Temple and Lehmann bounds for the Hellmann pseudopotential in the g wave

In the continuum in three dimensions, H = −½∇² + V(r) in atomic units, with V(r) = −1/r + 20e^(−0.5r)/r. Bound the lowest level E with ℓ = 4, using N-term polynomials in r times r⁵ e^(−0.2r) or in r² times r⁵ e^(−0.0035r²) as reduced radial functions. Errors are relative to the binding energy.

Bounds are rounded outwards (lower ones down, upper ones up), and Temple's parameter ρ is rounded down. Errors and the gap come from the printed numbers.

Temple's bound, E ≥ ⟨H⟩ − σ²/(ρ − ⟨H⟩) with σ² = ⟨H²⟩ − ⟨H⟩², follows from (H − E)(H − ρ) ≥ 0. It needs a ρ above ⟨H⟩ and no higher than the rest of this sector's spectrum. Interval arithmetic shows V ≥ −1/r. That Coulomb potential, a constant plus ½[−b/r] with b = 2, adds ½[−b²/(2n + 10)²] to that constant for n nodes. It therefore has its second level at ½[−(2/12)²] ≈ −0.013889, so take ρ = −0.0139. For reference, node counting gives −0.019818968 < E < −0.019818967. The tables give the N-term Ritz upper bound, that state's variance and Temple bound, and Lehmann's lower bound. Brackets give errors from the middle of the node count's interval.

For u = r⁵ e^(−0.2r), Hu/u = 20e^(−0.5r)/r − 0.02. ⟨e^(−0.5r)/r⟩ = 1048576/87169610025 ≈ 0.0000120291, so ⟨H⟩ ≈ −0.0197594. The square is 0.0004 − 0.8e^(−0.5r)/r + 400e^(−r)/r², so ⟨H²⟩ ≈ 0.00040000000 − 0.00000962332 + 0.00000902246 ≈ 0.0003993991 and σ² ≈ 8.965×10⁻⁶. Temple subtracts (8.965×10⁻⁶)/0.005859 ≈ 0.001530.
With u normalized and ru added, the matrices of 1, H and H² are S ≈ [[1, 27.5], [27.5, 825]], H ≈ [[−0.0197594, −0.547327], [−0.547327, −15.9673]] and G ≈ [[0.000399399, 0.0108789], [0.0108789, 0.312215]]. From the unrounded entries, Ritz's equation is λ² + 0.03150357λ + 0.0002318314 ≈ 0. Lehmann's bound, the best Temple bound in the span, is the root below ρ of det(G − ρH − λ(H − ρS)), here λ² − 0.01164895λ − 0.0006342602 ≈ 0.
N | Ritz | its σ² | its Temple bound | Lehmann
1 | −0.019759 (0.30%) | 8.96×10⁻⁶ | −0.0213 (7.5%) | −0.0213 (7.5%)
2 | −0.019787 (0.16%) | 5.78×10⁻⁶ | −0.02077 (4.8%) | −0.02003 (1.1%)
3 | −0.019800 (0.096%) | 3.71×10⁻⁶ | −0.02043 (3.1%) | −0.02003 (1.1%)
4 | −0.0198094 (0.048%) | 2.01×10⁻⁶ | −0.02015 (1.7%) | −0.019879 (0.30%)
6 | −0.0198172 (0.0089%) | 3.10×10⁻⁷ | −0.019870 (0.26%) | −0.019839 (0.10%)
8 | −0.01981878 (0.00095%) | 6.14×10⁻⁸ | −0.019830 (0.056%) | −0.0198284 (0.048%)
At N = 8 (40 ms), the Ritz state's innermost 1% of probability carries 90% of σ², and its outermost 1% carries 1%. The node count's ρ = −0.01374 would take Lehmann's bound to −0.0198237 (0.024%).

For u = r⁵ e^(−0.0035r²), Hu/u = −1/r + 0.0385 − 0.0000245r² + 20e^(−0.5r)/r. ⟨1/r⟩ = 64√70/(7875√π) ≈ 0.0383622, ⟨r²⟩ = 5500/7 ≈ 785.714 and ⟨e^(−0.5r)/r⟩ ≈ 2.54692×10⁻⁶, so ⟨H⟩ ≈ −0.0190613. The square is 1/r² − 0.077/r + 0.00148225 + 0.000049r − 0.0000018865r² + 0.00000000060025r⁴ − 40e^(−0.5r)/r² + 1.54e^(−0.5r)/r − 0.00098r e^(−0.5r) + 400e^(−r)/r², so ⟨H²⟩ ≈ 0.001555556 − 0.002953889 + 0.001482250 + 0.001342677 − 0.001482250 + 0.000437938 − 0.000007886 + 0.000003922 − 0.000000531 + 0.000000497 ≈ 0.00037828 and σ² ≈ 0.00001495. Temple subtracts 0.00001495/0.005161 ≈ 0.002897.
Adding r²u gives S ≈ [[1, 785.714], [785.714, 729592]], H ≈ [[−0.0190613, −15.0157], [−15.0157, −12975.1]] and G ≈ [[0.000378284, 0.297157], [0.297157, 249.469]]. From the unrounded entries, Ritz's equation is λ² + 0.0292743λ + 0.000194660 ≈ 0. Lehmann's is λ² + 0.0216663λ − 5.40573×10⁻⁶ ≈ 0.
N | Ritz | its σ² | its Temple bound | Lehmann
1 | −0.01906 (3.8%) | 0.0000150 | −0.0220 (11%) | −0.0220 (11%)
2 | −0.01906 (3.8%) | 0.0000148 | −0.0220 (11%) | −0.0220 (11%)
3 | −0.01969 (0.65%) | 5.25×10⁻⁶ | −0.02060 (3.9%) | −0.02038 (2.8%)
4 | −0.01969 (0.65%) | 4.98×10⁻⁶ | −0.02056 (3.7%) | −0.02038 (2.8%)
6 | −0.019796 (0.12%) | 1.78×10⁻⁶ | −0.02010 (1.4%) | −0.02004 (1.1%)
8 | −0.0198141 (0.025%) | 8.55×10⁻⁷ | −0.01996 (0.71%) | −0.01993 (0.56%)
At N = 8 (1.6 s), the Ritz state's innermost 1% of probability carries 70% of σ², and its outermost 1% carries 4%.

With ρ = −0.0139, the tables give at best −0.0198284 ≤ E ≤ −0.01981878, a gap of 0.049%.